A ladder of bounds on the lowest ¹Σ⁺, ³Σ⁺ and ³Π levels of OLi⁹⁺ at R = 0.3 bohr

Two electrons move in the continuum around fixed nuclei: O and Li are a distance R apart, where R = 0.3. In atomic units Ĥ = h₁ + h₂ + 1/r₁₂, with h = −∇²/2 − 8/r_O − 3/r_Li. Energies omit the nuclear repulsion, 24/0.3 = 80. The point group is C∞v, of whose rotations about the z axis only multiples of 45° are used to sort the states. In each of the sectors ¹Σ⁺ (totally symmetric), ³Σ⁺ and ³Π (transforming like x), the levels are E₀ ≤ E₁ ≤ …, with each multiplet counted once. Enclose E₀.

Bounds are rounded outwards (lower ones and ρ down, upper ones up). Percentage gaps come from the printed numbers.

The simplest bound unites the centres. With the hydrogen-like g_A = −∇²/2 − 11/r_A, h = (8/11)g_O + (3/11)g_Li, so dropping the repulsion and filling each g's shells gives at least −121 for singlets (1s²) and −75.625 for triplets (1s 2s). The states of h below −3.1 are counted by the eigenvalues above 1 of its Birman–Schwinger kernel. Expanding that in 1300 Sturmians, with a bound on the rest, shows that eigenvalue number 31 is at most 0.906, so there are only 30: 10×σ + 6×π + 3×δ + φ. Gaussian orbitals |i⟩ approximate those, and 5×σ + 3×π + δ more allow for correlation. Bounds on their residuals prove h ≥ Σ eᵢ|i⟩⟨i| − 3.1(1 − P), where P projects on all 43. These are the main ones used below, with their radius about the centre of charge, their mean inverse distance from each kind of centre (which shows where they sit) and their e:

orbital | √⟨r²⟩ | ⟨1/r_O⟩ | ⟨1/r_Li⟩ | e
1σ | 0.219 | 7.98 | 3.62 | −42.236
2σ | 0.448 | 3.06 | 4.07 | −17.595
1π | 0.549 | 2.42 | 2.14 | −13.798
3σ | 0.708 | 2.25 | 1.59 | −12.386
4σ | 1.1 | 1.28 | 1.50 | −7.297
5σ | 0.99 | 1.29 | 1.33 | −6.934
2π | 1.0 | 1.24 | 1.26 | −6.796
3π | 1.3 | 1.12 | 1.04 | −6.329
4π | 2.0 | 0.69 | 0.70 | −3.811

¹Σ⁺ has 15·16/2 (σ⊗σ) + 9·10/2 (π⊗π) + 4·5/2 (δ⊗δ) + 1·2/2 (φ⊗φ) = 176 configurations. ³Σ⁺ has 15·14/2 (σ⊗σ) + 9·8/2 (π⊗π) + 4·3/2 (δ⊗δ) = 147 configurations. ³Π has 15·9 (σ⊗π) + 9·4 (π⊗δ) + 4·1 (δ⊗φ) = 175 configurations. Without repulsion a configuration has its bare energy, the sum of its e. A state with an electron outside P is only known to lie above −42.236 − 3.1 = −45.336, a ceiling on every bound from these orbitals. Bazley's projection restores part of the repulsion: by Cauchy–Schwarz, 1/r₁₂ is at least the operator that is (Q r₁₂ Q)⁻¹ on a set Q of configurations and 0 elsewhere, so that replacement lowers every level.

Alone in Q, a configuration is lifted by 1/⟨r₁₂⟩, which is less than its true ⟨1/r₁₂⟩, while the others stay at their bare energies. The lowest few are:

sector | configuration | bare | ⟨r₁₂⟩ | bare + 1/⟨r₁₂⟩ | ⟨1/r₁₂⟩
¹Σ⁺ | (1σ)² | −42.236 − 42.236 = −84.472 | 0.2691 | −80.76 | 5.04
¹Σ⁺ | 1σ 2σ | −42.236 − 17.595 = −59.831 | 0.4404 | −57.56 | 3.15
¹Σ⁺ | 1σ 3σ | −42.236 − 12.386 = −54.622 | 0.6636 | −53.12 | 2.12
¹Σ⁺ | 1σ 4σ | −42.236 − 7.297 = −49.533 | 1.091 | −48.62 | 1.27
³Σ⁺ | 1σ 2σ | −42.236 − 17.595 = −59.831 | 0.5041 | −57.85 | 2.34
³Σ⁺ | 1σ 3σ | −42.236 − 12.386 = −54.622 | 0.6781 | −53.15 | 1.74
³Σ⁺ | 1σ 4σ | −42.236 − 7.297 = −49.533 | 1.096 | −48.62 | 1.13
³Σ⁺ | 1σ 5σ | −42.236 − 6.934 = −49.170 | 0.9464 | −48.11 | 1.26
³Π | 1σ 1π | −42.236 − 13.798 = −56.034 | 0.5621 | −54.25 | 2.13
³Π | 1σ 2π | −42.236 − 6.796 = −49.032 | 0.9700 | −48.00 | 1.22
³Π | 1σ 3π | −42.236 − 6.329 = −48.565 | 1.225 | −47.75 | 1.04
³Π | 1σ 4π | −42.236 − 3.811 = −46.047 | 1.909 | −45.52 | 0.686

With Q made of all configurations of the lowest orbitals (24 s in all), each sector's first two levels are bounded as follows:

orbitals | size of Q in ¹Σ⁺ | E₀ ≥ | E₁ ≥ | size of Q in ³Σ⁺ | E₀ ≥ | E₁ ≥ | size of Q in ³Π | E₀ ≥ | E₁ ≥
1 | 1 | −80.756 | −59.831 | 0 | −59.831 | −54.622 | 0 | −56.034 | −49.032
2 | 3 | −80.681 | −57.508 | 1 | −57.848 | −54.622 | 0 | −56.034 | −49.032
4 | 4 | −80.664 | −57.505 | 1 | −57.848 | −54.622 | 2 | −54.253 | −49.032
5 | 7 | −80.576 | −57.501 | 3 | −57.821 | −53.139 | 3 | −54.238 | −49.032
7 | 16 | −80.558 | −57.404 | 10 | −57.770 | −53.133 | 5 | −54.237 | −49.032
13 | 22 | −80.551 | −57.399 | 13 | −57.767 | −53.129 | 18 | −54.169 | −47.996
18 | 47 | −80.522 | −57.367 | 34 | −57.746 | −53.079 | 36 | −54.164 | −47.954
30 | 83 | −80.510 | −57.366 | 63 | −57.744 | −53.063 | 81 | −54.146 | −47.951
36 | 121 | −80.379 | −57.205 | 97 | −57.662 | −52.995 | 123 | −54.069 | −47.892
43 | 176 | −79.894 | −56.975 | 147 | −57.561 | −52.937 | 175 | −53.985 | −47.887

For a normalized ψ of K symmetrized correlated Gaussians, λ = ⟨Ĥ⟩ is an upper bound and r = (Ĥ − λ)ψ is the residual. If λ < ρ ≤ E₁, then (Ĥ − E₀)(Ĥ − ρ) ≥ 0, which gives Temple's E₀ ≥ λ − ‖r‖²/(ρ − λ). Even with half its kinetic energy, h is certified to stay above −76. So with T the electrons' kinetic energy and any s > 0, Ĥ + c ≥ (T + s)/2 for c = 152 + s/2. Dividing the product by Ĥ + c discounts the residual's short wavelengths, and gives the weighted bound E₀ ≥ λ − μ(ρ + c)/(ρ − λ) for a certified μ ≥ 2⟨r|(T + s)⁻¹|r⟩. Both norms are rounded up far enough to cover the rounding of λ.

¹Σ⁺ has ρ = −56.98, s = 50 and c = 177:

K | λ | ‖r‖² | μ | Temple's bound | weighted bound | seconds
2 | −78.023 | 2070 | 3.04 | −176.4 | −95.362 | 0.1
4 | −79.054 | 1390 | 1.06 | −142.1 | −84.818 | 0.2
8 | −79.474 | 676 | 0.219 | −109.6 | −80.643 | 0.4
16 | −79.557 | 408 | 0.0377 | −97.7 | −79.758 | 0.9
32 | −79.5709 | 182 | 0.00421 | −87.63 | −79.5933 | 1.9
64 | −79.57250 | 57.1 | 0.000284 | −82.10 | −79.57401 | 5.1
128 | −79.572607 | 23.9 | 1.99×10⁻⁵ | −80.64 | −79.572713 | 13

In the last row ρ − λ = 22.592607, so the weighted bound subtracts 1.99×10⁻⁵·120.02/22.592607 ≤ 0.000106.

³Σ⁺ has ρ = −52.94, s = 50 and c = 177:

K | λ | ‖r‖² | μ | Temple's bound | weighted bound | seconds
4 | −56.091 | 1010 | 1.70 | −376.7 | −123.023 | 0.3
8 | −57.134 | 880 | 0.724 | −267.0 | −78.551 | 0.5
16 | −57.462 | 405 | 0.132 | −147.1 | −61.084 | 1.1
32 | −57.520 | 190 | 0.0212 | −99.1 | −58.095 | 2.2
64 | −57.5295 | 84.1 | 0.00160 | −75.9 | −57.5728 | 5.2
128 | −57.53015 | 28.8 | 0.000160 | −63.81 | −57.53448 | 13
256 | −57.530207 | 14.5 | 2.96×10⁻⁵ | −60.69 | −57.531008 | 39

In the last row ρ − λ = 4.590207, so the weighted bound subtracts 2.96×10⁻⁵·124.06/4.590207 ≤ 0.000801.

³Π has ρ = −47.89, s = 50 and c = 177 (its Gaussians also reach ³Φ, which Bazley's bound puts above −45.386):

K | λ | ‖r‖² | μ | Temple's bound | weighted bound | seconds
4 | −53.486 | 821 | 0.814 | −200.2 | −72.267 | 0.3
8 | −53.853 | 508 | 0.202 | −139.1 | −58.227 | 0.7
16 | −53.943 | 213 | 0.0329 | −89.2 | −54.645 | 1.5
32 | −53.9577 | 92.2 | 0.00429 | −69.2 | −54.0490 | 3.2
64 | −53.9593 | 47.3 | 0.000725 | −61.76 | −53.9748 | 7.3
128 | −53.95958 | 20.0 | 0.000177 | −57.26 | −53.96335 | 19
256 | −53.959641 | 18.2 | 3.76×10⁻⁵ | −56.96 | −53.960441 | 57

In the last row ρ − λ = 6.069641, so the weighted bound subtracts 3.76×10⁻⁵·129.11/6.069641 ≤ 0.000800.

Here are the lower bounds together. In brackets is each one's gap to the best upper bound, relative to the ionization energy (the ion's ground energy, from a separate trial function, less this level's upper bound: −42.232 + 79.572 = 37.340 for ¹Σ⁺, −42.232 + 57.530 = 15.298 for ³Σ⁺, −42.232 + 53.959 = 11.727 for ³Π).

method | ¹Σ⁺ | ³Σ⁺ | ³Π
united centres | −121 (111%) | −75.625 (118%) | −75.625 (185%)
bare | −84.472 (13%) | −59.831 (15%) | −56.034 (18%)
Bazley, one configuration | −80.756 (3.2%) | −57.848 (2.1%) | −54.256 (2.5%)
Bazley, 43 orbitals | −79.894 (0.86%) | −57.561 (0.20%) | −53.985 (0.22%)
Temple | −80.64 (2.9%) | −60.69 (21%) | −56.96 (26%)
weighted | −79.572713 (0.00028%) | −57.531008 (0.0052%) | −53.960441 (0.0068%)
E₀ ∈ | [−79.572713, −79.572607] | [−57.531008, −57.530207] | [−53.960441, −53.959641]

³Σ⁺ − ¹Σ⁺ is in [22.041599, 22.042506], and the first row whose bound on ³Σ⁺ proves that order is "united centres". ³Π − ¹Σ⁺ is in [25.612166, 25.613072], and the first row whose bound on ³Π proves that order is "united centres". Adding 80 for the centres puts ¹Σ⁺ above 0.427, at least 59.524 above separated ground-state O⁶⁺ + Li³⁺ (at most −(8 − 5/16)² ≤ −59.097, by a screened 1s² trial function). Adding 80 for the centres puts ³Σ⁺ above 22.468, at least 58.968 above separated ground-state O⁷⁺ + Li²⁺ (−32 − 9/2 = −36.5). The lowest triplet is ³Σ⁺, as the same methods give ³Π ≥ −53.960441, ³Δ ≥ −47.700, ³Φ ≥ −45.386 and at least −45.336 in every other sector. The last trial functions have these means, which are not bounds (Σ runs over the electrons, and equivalent centres are averaged):

state | kinetic energy | r₁₂ | 1/r₁₂ | Σ1/r_O | Σ1/r_Li
¹Σ⁺ | 60.597 | 0.284 | 4.749 | 15.391 | 7.265
³Σ⁺ | 49.760 | 0.524 | 2.251 | 10.873 | 7.520
³Π | 42.712 | 0.594 | 2.014 | 10.209 | 5.670